Local-energy lower bounds in the M = 0⁺ sector of charges −1, −1, +4 with masses 2, 1, ∞ in a plane

Particles 1, 2 and 3 have charges −1, −1, +4 and masses 2, 1, ∞, and move in a continuous plane, with 1/r potentials. With ħ = 1,
H = p₁²/4 + p₂²/2 − 4/r₁ − 4/r₂ + 1/r₁₂,
where r₁ and r₂ are measured from particle 3.
The M = 0⁺ sector has angular momentum 0 and even parity under reflection. Its continuum starts at E∞ = −64, the 1s energy of the pair (1, 3). Bound the bottom E₁ of its spectrum from below without knowing any higher level, with gaps relative to the binding energy B = E∞ − E₁.

Bounds and the final range are rounded outwards (lower ends down, upper ends up). Gaps come from the printed numbers.

Barta's inequality. Take φ = exp(−S), which needn't be normalizable. Writing ψ = φf gives ⟨H⟩ = ∫ |φ|² Σᵢ|∇ᵢf|²/(2mᵢ) + ⟨Hφ/φ⟩, so E₁ is at least the infimum of the local energy Hφ/φ = V + Σᵢ(ΔᵢS − |∇ᵢS|²)/(2mᵢ). The poles of the potential V cancel if S's slope in each distance is exactly that pair's reduced mass times its attraction, divided by ½ (in a plane), here 2 × 4/0.5, 1 × 4/0.5 and −(2/3) × 1/0.5. That gives S₀ = 16r₁ + 8r₂ − (4/3)r₁₂ and, with θᵢ the angle at particle i,
Hφ/φ = −292/3 + (32/3) cos θ₁ + (32/3) cos θ₂.
This is least on a straight line, since a stationary triangle would need all three cosines' coefficients to share a strict sign. With particle 1, 2 or 3 in the middle it is −292/3, −292/3 or −76, so E₁ ≥ −292/3. Dropping the repulsion gives −96, which is better. From above, 126 Hylleraas terms give E₁ ≤ −84.570, which sets the scale B ≈ 20.57.

Cubic corrections. Take S = S₀ + P/(ℓ² + r₁² + r₂²) with ℓ = 0.2, where the cubic P leaves those slopes unchanged wherever two particles meet. Hφ/φ is concave in P, so the best P solves a convex problem. Its terms were dropped one at a time, always the one least missed on a sample of triangles. The table admits them in the reverse order, and gives the best bound so far:
term added | E₁ ≥ | gap/B
r₁₂² | −292/3 | 0.62
r₁³ | −292/3 | 0.62
r₂³ | −91.9 | 0.36
r₂(r₁² − r₁₂²) | −89.98 | 0.26
r₁(r₂² − r₁₂²) | −89.98 | 0.26
[r₁r₂(r₁ + r₂ − r₁₂) + r₁₂(r₁² + r₂²)/2] | −89.93 | 0.26
r₁₂³ | −88.94 | 0.21
r₁² | −88.85 | 0.21
r₂² | −88.83 | 0.21
r₁₂(r₁² − r₂²) | −88.83 | 0.21
With all the terms, ℓ = 0.03 gives −91.05, ℓ = 0.07 gives −89.76 and ℓ = 0.5 gives −89.51.

Certificates. Clearing denominators turns Hφ/φ − E into a polynomial of degree 11, and its Bernstein coefficients are checked to be nonnegative on boxes of size and shape that cover all triangles, however large. With P's coefficients rounded, which can cost a little,
P = 0.19r₁₂² − 2r₁³ − 1.2r₂³ proves E₁ ≥ −91.97;
P = 0.15r₁₂² − 1.4r₁³ − 0.71r₂³ − 0.34r₂(r₁² − r₁₂²) proves E₁ ≥ −90.07;
P = 0.135r₁₂² − 1.99r₁³ − 1.34r₂³ − 0.615r₁₂³ − 0.704r₁(r₂² − r₁₂²) − 1.03r₂(r₁² − r₁₂²) + 1.28[r₁r₂(r₁ + r₂ − r₁₂) + r₁₂(r₁² + r₂²)/2] proves E₁ ≥ −88.98. On a few triangles, the local energy of S₀ compares as follows with that for the last P, whose three parts use the unrounded slopes:
r₁, r₂, r₁₂ | Hφ/φ for S₀ | S's three slopes | V | terms linear in S | quadratic term | Hφ/φ
0.07, 0.14, 0.07 | −97.3 | 15.8, 7.27, −0.712 | −71.4 | 75.0 | −89.8 | −86.2
0.07, 0.14, 0.21 | −76.0 | 15.8, 7.56, −0.407 | −80.95 | 77.23 | −84.70 | −88.42
0.07, 0.35, 0.42 | −76.0 | 16.1, 6.75, −0.244 | −66.2 | 65.0 | −83.8 | −85.0
0.14, 0.07, 0.07 | −97.3 | 14.7, 8.05, −0.761 | −71.4 | 75.9 | −87.4 | −82.9
0.14, 0.7, 0.7 | −85.8 | 16.1, 6.58, −0.182 | −32.86 | 32.72 | −85.36 | −85.50
0.28, 0.35, 0.07 | −97.3 | 15.2, 7.41, −0.955 | −11.4 | 14.0 | −86.3 | −83.7
0.35, 0.14, 0.28 | −90.8 | 13.8, 8.46, −0.356 | −36.4 | 38.4 | −82.5 | −80.5
0.42, 0.56, 0.7 | −82.4 | 15.0, 7.37, −0.354 | −15.2 | 12.4 | −79.5 | −82.3

What holds the cubic bound down at ℓ = 0.2. The dual optimum (uncertified) is a distribution over the triangles where Hφ/φ is least. Each row merges nearby triangles and shows the heaviest:
weight | r₁, r₂, r₁₂
44% | 0.092, 0.149, 0.217
26% | 0.0159, 0.0981, 0.0822 (flat)
14% | infinitely large, as 1.00 : 0.48 : 0.52 (flat)
13% | 0.0684, ≈ 0, 0.0684 (flat)
3% | infinitely large, as 0.05 : 1.00 : 0.95 (flat)
< 1% | all others

Higher degrees. Take S = S₀ + P/(ℓ² + r₁² + r₂²)ⁿ, with P of degree 2n + 1 and ℓ from a coarse scan:
n | coefficients | ℓ | E₁ ≥ | gap/B | seconds
1 | 10 | 0.2 | −88.83 | 0.21 | 2
2 | 40 | 0.1 | −85.386 | 0.040 | 5
3 | 98 | 0.07 | −84.801 | 0.011 | 40
So −84.801 ≤ E₁ ≤ −84.570. The binding energy lies between 20.570 and 20.801.